A one-dimensional cluster A₂B₂ with contact forces

The real line holds two bosons A of mass 9 and two bosons B of mass 1. H = Σpᵢ²/2mᵢ + Σgᵢⱼδ(xᵢ − xⱼ) over six pairs (ħ = 1), where g(AA) = −2, g(AB) = −1 and g(BB) = 1. Is A₂B₂ stable, and where is the bottom E of its spectrum?

Decimal bounds, including those on the margin of stability, are rounded outwards (lower ones down, upper ones up). Percentages come from the printed bounds.

A pair of reduced mass μ has the cusp exp(−κ|x|), with κ = −μg: κ(AA) = 2 × 9/2 = 9, κ(AB) = 1 × 9/10 = 9/10 and κ(BB) = −1 × 1/2 = −1/2. So A₂ is bound at −½ × 9 × 2 = −9 and AB is bound at −½ × 9/10 × 1 = −9/20.

Hall–Post: the internal kinetic energy is the sum of the pairs' relative ones with weights (mᵢ + mⱼ)/20, and each weight divides that pair's energy. Dropping the BB repulsion leaves E ≥ −9/(9/10) − 4 × (9/20)/(1/2) = −68/5 = −13.6000.

Barta: E is at least the least Hψ/ψ of any positive ψ. The product ψ of the six cusps cancels every δ, and decays in each gap at the rate a = Σκ of the pairs spanning it. With vᵢ = −∂ᵢ ln ψ/mᵢ, the four orderings up to reflection have
ordering | a | v | Hψ/ψ = −Σ½mv² | probability
AABB | 54/5, 18/5, 13/10 | −6/5, 4/5, 23/10, 13/10 | −162/25 − 72/25 − 529/200 − 169/200 = −257/20 | 0.3543
ABAB | 54/5, 103/10, 13/10 | −6/5, 1/2, 1, 13/10 | −162/25 − 1/8 − 9/2 − 169/200 = −239/20 | 0.1238
ABBA | 54/5, 103/10, 54/5 | −6/5, 1/2, −1/2, 6/5 | −162/25 − 1/8 − 1/8 − 162/25 = −1321/100 | 0.0075
BAAB | 13/10, 103/10, 13/10 | −13/10, −1, 1, 13/10 | −169/200 − 9/2 − 9/2 − 169/200 = −1069/100 | 0.5144
The least value, in ABBA, proves E ≥ −1321/100 = −13.2100. The probabilities go as 1/Πa, halved for ABBA and BAAB with no separate mirror image, and averaging with their unrounded values gives E ≤ −11.6301.

The v need not be a gradient. Squaring ∂ᵢ + mᵢvᵢ proves E ≥ −max Σ½mv² whenever the separation speeds of two neighbours, before and after their exchange, add up to at least −2g: 4 for AA, 2 for AB and −2 for BB. The optimum rounds to this, with v reversed and negated in mirror images.
ordering | v | Σ½mv²
AABB | −1.17, 0.83, 1.99, 0.99 | 11.7302
ABAB | −1.18, 0.17, 1.01, 1.38 | 11.8229
ABBA | −1.13, 0.5, −0.5, 1.13 | 11.7421
BAAB | −1.65, −1, 1, 1.65 | 11.7225
In AABB, for instance, AA has 2 × 2 = 4, AB has 1.16 + 0.84 = 2 with ABAB and BB has 2 × (−1) = −2. Hence E ≥ −11.8229.

For an upper bound, let the rate in a gap depend freely on the two groups that it separates: a = 10.7 for A–AB₂, 1.4 for B–A₂B, 3.4 for A₂–B₂ and 10.5 for AB–AB.
ordering | probability | v | Σ½mv² | contacts Σga
AABB | 0.3872 | −107/90, 73/90, 2, 1.4 | 12.30 | −21.4 − 3.4 + 1.4 = −23.4
ABAB | 0.1254 | −107/90, 0.2, 91/90, 1.4 | 11.96 | −10.7 − 10.5 − 1.4 = −22.6
ABBA | 0.0082 | −107/90, 0.2, −0.2, 107/90 | 12.76 | −10.7 + 10.5 − 10.7 = −10.9
BAAB | 0.4792 | −1.4, −91/90, 91/90, 1.4 | 11.16 | −1.4 − 21 − 1.4 = −23.8
The unrounded entries give E ≤ −11.6728, and sums of 3, 8 and 24 such functions, with identical particles told apart and then symmetrized, give −11.6897, −11.6960 and −11.6980 (0.85 s).

Against E ≤ −11.6980, relative gaps are 16% for Hall–Post, 13% for Barta and 0.35% for the unrounded v, whose bound is −11.7390 (9 ms). Dropping the BB repulsion lowers that to −12.455. Uncertified, the optimum's multipliers (and the trial state) give probability 0.413 (0.450) to BAAB, 0.449 (0.413) to AABB and 0.129 (0.129) to ABAB, the trial state's three likeliest orderings, while ⟨δ⟩ is 9.12 (9.11) for AA, 1.44 (1.45) for AB and 0.53 (0.62) for BB.

The same bound on the fragments gives thresholds of at least −10.7251 for B + A₂B, −9 for A₂ + B₂, −9/10 for AB + AB and at least −0.6464 for A + AB₂. So A₂B₂ is stable, by at least 0.9729, or about 8.3% of |E|.